One electron on the bare nuclei of CH₆SSi (SMILES [SiH3]CS)

The 9 nuclei of CH₆SSi are fixed by this idealized Z-matrix, in bohr and degrees:
Si1
C2 Si1 3.5
S3 C2 3.45 Si1 110
H4 Si1 2.8 C2 110 S3 180
H5 Si1 2.8 C2 112 S3 −60
H6 Si1 2.8 C2 111 S3 60
H7 C2 2.05 Si1 111 H4 −60
H8 C2 2.05 Si1 111 H4 60
H9 S3 2.55 C2 97 Si1 −65
One nonrelativistic electron in ℝ³ has H = −½Δ − Σ Zᵢ/rᵢ in atomic units. We enclose the deepest levels of this ion, CH₆SSi⁴¹⁺.

Bounds are rounded outwards (lower ones down, upper ones up). Percentages come from the printed numbers.

Near a nucleus Z, the other 8 attract by Φ + U₁ + U₂ + …, where the multipole Uₗ has the angular mean square (Mₗrˡ)²/(2l+1), so M₁ is the field. Its 1s level should be near e = −Z²/2 − Φ. Distances are shown rounded, but all sums use them unrounded.
Si1: Φ = 6/3.5 + 16/5.69 + 3×1/2.8 + 2×1/4.65 + 1/5.90 ≈ 6.196, so e ≈ −104.196. The fields, 0.49 from S3, 0.49 from C2, 0.13 from H4, 0.13 from H5 and 4 more, combine to M₁ = 0.906; M₂ = 0.173 and M₃ = 0.073.
S3: Φ = 14/5.69 + 6/3.45 + 1/8.14 + 1/6.45 + 1/6.42 + 2×1/4.54 + 1/2.55 ≈ 5.465, so e ≈ −133.465. The fields, 0.50 from C2, 0.43 from Si1, 0.15 from H9, 0.049 from H7 and 4 more, combine to M₁ = 1.03; M₂ = 0.186 and M₃ = 0.055.

Cutting space into disjoint balls and their exterior, with Neumann conditions, lowers every level. For a nucleus alone in a ball of radius d, the slopes of hydrogen's regular s and p solutions at Zd give floors, in units of Z²: S (d = 1) has its first two levels above −0.501×256 and −0.126×256; Si (d = 1) has its first two levels above −0.501×196 and −0.127×196; C (d = 0.7) has no level under −0.522×36; H (d = 0.6) has no level under −2.557. In S3's ball the others attract by at most Σ Z/(distance − 1) ≈ 14/4.69 + 6/2.45 + 1/7.14 + 1/5.45 + 1/5.42 + 2×1/3.54 + 1/1.55, which rounds up to 7.2. The exterior's potential is harmonic, so it is lowest on some ball's surface. For each ball, here are that attraction, the floors under its first two levels, and the floor under the potential on its surface.
ball | others | first | second | surface
Si1 | 8.3 | −106.5 | −33.2 | −22.3
C2 | 13.3 | −32.1 | – | −21.9
S3 | 7.2 | −135.5 | −39.5 | −23.2
H9 (the worst H) | 13.3 | −15.9 | – | −15.0
So at most 2 levels lie under ρ = −39.5, set by S3's second level, and the ground energy is at least −135.5, against −882 for the united atom. The balls tried give no ρ a full hartree above the 1s levels of C, so those aren't enclosed.

With that count, Temple's lower bound lies about σ²/(−39.5 − e) under the energy of a trial function with variance σ². A plain 1s has σ² ≈ M₁²/Z² + 9M₂²/2Z⁴ + 45M₃²/Z⁶. The factor 1 + Σ Uₗ(1/(lZ²) + r/((l+1)Z)), over l ≤ L, cancels those multipoles and gains about 9M₁²/4Z⁴ + 15M₂²/2Z⁶ + 525M₃²/8Z⁸.
Si1: σ² ≈ 0.906²/196 + 0.173²/8537 + 0.073²/167323 ≈ 0.0042, and with every remainder bounded it is at most 0.0042, costing 0.0042/64.7 = 6.5×10⁻⁵. Polarizing gains 4.8×10⁻⁵ + 3.0×10⁻⁸ + 2.4×10⁻¹⁰, and leaves σ² ≤ 3.9×10⁻⁶, 5.1×10⁻⁸, 1.7×10⁻⁸ for L = 1, 2, 3.
S3: σ² ≈ 1.03²/256 + 0.186²/14564 + 0.055²/372827 ≈ 0.0041, and with every remainder bounded it is at most 0.0042, costing 0.0042/94.0 = 4.5×10⁻⁵. Polarizing gains 3.6×10⁻⁵ + 1.5×10⁻⁸ + 4.6×10⁻¹¹, and leaves σ² ≤ 2.6×10⁻⁶, 1.9×10⁻⁸, 9.7×10⁻⁹ for L = 1, 2, 3.

Lehmann's method treats the 2 functions together: if (H−λ)(H−ρ) is negative on the span of m of them, m levels lie between λ and ρ. Terms between sites are bounded by Cauchy–Schwarz. This and Ritz's upper bounds take 0.2 s of interval arithmetic. The table has each level's enclosure without polarization, its widths before rounding as L grows, and the best enclosure.
level | near | L=0 | widths at L=1, 2, 3 | best | width/Φ
1 | S3 | [−133.464957, −133.464912] | 3×10⁻⁸, 2×10⁻¹⁰, 1×10⁻¹⁰ | [−133.464948838, −133.464948837] | 2×10⁻⁸%
2 | Si1 | [−104.196137, −104.196071] | 6×10⁻⁸, 8×10⁻¹⁰, 2×10⁻¹⁰ | [−104.196119487, −104.196119486] | 2×10⁻⁸%

To more digits Si1's e is in [−104.1960715, −104.1960714], so level 2 lies between 4.79×10⁻⁵ and 4.81×10⁻⁵ below it. The balls' −135.5 was 1.5% too low.